Contact forces on a line: energy bounds for AAB, AAC and AABC with masses 1 : 1 : 1

Particles on a continuous line, at zero total momentum, have H = Σpᵢ²/2mᵢ − Σgᵢⱼ δ(xᵢ − xⱼ), with ħ = 1, masses m_A = 1, m_B = 1 and m_C = 1, and couplings g_AA = 1, g_AB = 4, g_AC = 1 and g_BC = 1. Like particles are bosons. Bound the bottom E of the spectrum of AAB, AAC and AABC, and test its stability.

Bounds given as decimals are rounded outwards (lower ones down, upper ones up), and decimal values of ε down. Percentages come from the printed numbers.

Pairs. If the kinetic energy is shared out as Σaᵢⱼpᵢⱼ², with pᵢⱼ conjugate to xᵢ − xⱼ, each attractive pair contributes at least −g²/4a. With μ the reduced mass, the naive a = 1/[2μ(N − 1)], for N particles, drops the pairs' overall motion, and Hall and Post's a = (mᵢ + mⱼ)/(2μΣm) does not. Their optimized version also mixes spectators' momenta into each pᵢⱼ (particles are numbered alphabetically). Percentages are gaps to the best upper bound, relative to its size.
For AAB, the attractive pairs AA and AB get a = (1/2, 1/2) and E ≥ −1/2 + 2 × (−8) = −33/2 (70%), or a = (2/3, 2/3) and E ≥ −3/8 + 2 × (−6) = −99/8 (27%). With p₁₂ = (p₁ − p₂)/2 and p₁₃ = (p₁ − p₃)/2 − (1/6)p₂, the shares can be a = (0.25000, 0.84375), rounded down, and E ≥ −10.482 (7.9%).
For AAC, the attractive pairs AA and AC get a = (1/2, 1/2) and E ≥ −1/2 + 2 × (−1/2) = −3/2 (50%), or a = (2/3, 2/3) and E ≥ −3/8 + 2 × (−3/8) = −9/8 (13%). Optimizing gained nothing.
For AABC, the attractive pairs AA, AB, AC and BC get a = (1/3, 1/3, 1/3, 1/3) and E ≥ −3/4 + 2 × (−12) + 2 × (−3/4) − 3/4 = −27 (128%), or a = (1/2, 1/2, 1/2, 1/2) and E ≥ −1/2 + 2 × (−8) + 2 × (−1/2) − 1/2 = −18 (52%). With p₁₂ = (p₁ − p₂)/2, p₁₃ = (p₁ − p₃)/2 − (3/19)p₂ − (1/19)p₄, p₁₄ = (p₁ − p₄)/2 + (2/9)p₂ + (4/15)p₃ and p₃₄ = (p₃ − p₄)/2 + (13/43)(p₁ + p₂), the shares can be a = (0.2459, 0.8135, 0.3228, 0.2948), rounded down, and E ≥ −13.25 (12%).

Orderings. Cut space into the orderings of the particles, and split each contact's g into shares y and y′ for the two orderings that meet there. In one ordering, give the particles numbers u that step up by y from left to right. Completing the squares |∂ᵢΨ + 2mᵢuᵢΨ|², with Σmu shifted to 0, absorbs those shares and leaves the energy ε = −2[Σmu² − (Σmu)²/Σm], so E ≥ min ε. One choice is y = g/2. Another is Barta's, 2mᵢuᵢ = −∂ᵢ ln ψ for ψ = exp(−Σκᵢⱼ|xᵢ − xⱼ|) with κ = μg, and then ε is ψ's local energy. Mirror images are counted together.
For AAB, κ = 1/2 (AA) and 2 (AB).
ordering | ε for y = g/2 | 2mu from ψ | its ε
AAB | −7 | −5/2, −3/2, 4 | −49/4
ABA | −16 | −5/2, 0, 5/2 | −25/4
Halving is limited by ABA, where u = (0, 2, 4) and E ≥ −2[20 − 6²/3] = −16 (65%). Barta's choice is limited by AAB, and gives E ≥ −49/4 (26%).
For AAC, κ = 1/2 (AA) and 1/2 (AC).
ordering | ε for y = g/2 | 2mu from ψ | its ε
AAC | −1 | −1, 0, 1 | −1
ACA | −1 | −1, 0, 1 | −1
The local energy is the same in every ordering, so ψ is the exact ground state.
For AABC, κ = 1/2 (AA), 2 (AB), 1/2 (AC) and 1/2 (BC).
ordering | ε for y = g/2 | 2mu from ψ | its ε
AABC | −13 | −3, −2, 7/2, 3/2 | −55/4
AACB | −5/2 | −3, −2, 1/2, 9/2 | −67/4
ABAC | −203/8 | −3, −1/2, 2, 3/2 | −31/4
ABCA | −83/8 | −3, −1/2, 1/2, 3 | −37/4
ACAB | −83/8 | −3, −1/2, −1, 9/2 | −61/4
BAAC | −83/8 | −9/2, 1, 2, 3/2 | −55/4
Halving is limited by ABAC, where u = (0, 2, 4, 9/2) and E ≥ −2[161/4 − (21/2)²/4] = −203/8 (114%). Barta's choice is limited by AACB, and gives E ≥ −67/4 (41%).

Best shares. Maximizing min ε, with y + y′ ≥ g at each contact, is a convex problem, whose solution is rounded here. The last column compares its multipliers with the orderings' probabilities in the best one-term trial state, each rounded so that they add up to 1. For AAB:
ordering | y | ε | probability
AAB | 0.5, 2.43 | −9.827 | 0.637 / 0.587
ABA | 1.57, 1.57 | −9.860 | 0.363 / 0.413
So E ≥ −9.860, and with six decimals in y, E ≥ −9.839 (1.3%, 0.05 s).
For AABC:
ordering | y | ε | probability
AABC | 0.5, 2.45, −0.64 | −11.99 | 0.210 / 0.203
AACB | 0.5, 1.05, 1.64 | −11.93 | 0.097 / 0.080
ABAC | 1.53, 1.55, −0.25 | −12.00 | 0.228 / 0.268
ABCA | 1.66, 0.5, 1.25 | −11.97 | 0.138 / 0.143
ACAB | 1.05, −0.05, 2.34 | −12.00 | 0.125 / 0.106
BAAC | 2.47, 0.5, −0.05 | −11.96 | 0.202 / 0.200
So E ≥ −12.00, and with six decimals in y, E ≥ −11.98 (1.2%, 0.03 s).

Upper bounds. The state exp(−Σ c × gap between neighbours) is continuous if each rate c depends only on the two groups that the gap separates, and an ordering then has weight Π1/c, as does its mirror image.
For AAB, ψ has c = 5/2 (A|AB) and 4 (B|AA), and the weighted mean of its ε gives E ≤ −115/12. Rates (2.7, 3.8) give −9.684, and a sum of six such terms gives −9.716 (0.4 s).
For AABC, ψ has c = 3 (A|ABC), 9/2 (B|AAC), 3/2 (C|AAB), 5 (AA|BC) and 7/2 (AB|AC), and the weighted mean of its ε gives E ≤ −11.69. Rates (3.2, 4.3, 1.7, 4.9, 3.7) give −11.81, and a sum of six such terms gives −11.84 (3.0 s).

Result. The same method bounds the fragments, whose energies are the break-up thresholds. For AAB, −9.839 ≤ E ≤ −9.716. The thresholds obey E(AB) ≥ −4 and E(AA) ≥ −1/4, so AAB is stable by at least 5.7. For AAC, E = −1. The thresholds obey E(AA) ≥ −1/4 and E(AC) ≥ −1/4, so AAC is stable by at least 0.75. For AABC, −11.98 ≤ E ≤ −11.84. The thresholds obey E(AAB) ≥ −9.84, E(ABC) ≥ −5.03, E(AC) + E(AB) ≥ −4.25 and E(AAC) ≥ −1.00, and the rest are no lower than the last, so AABC is stable by at least 2.0.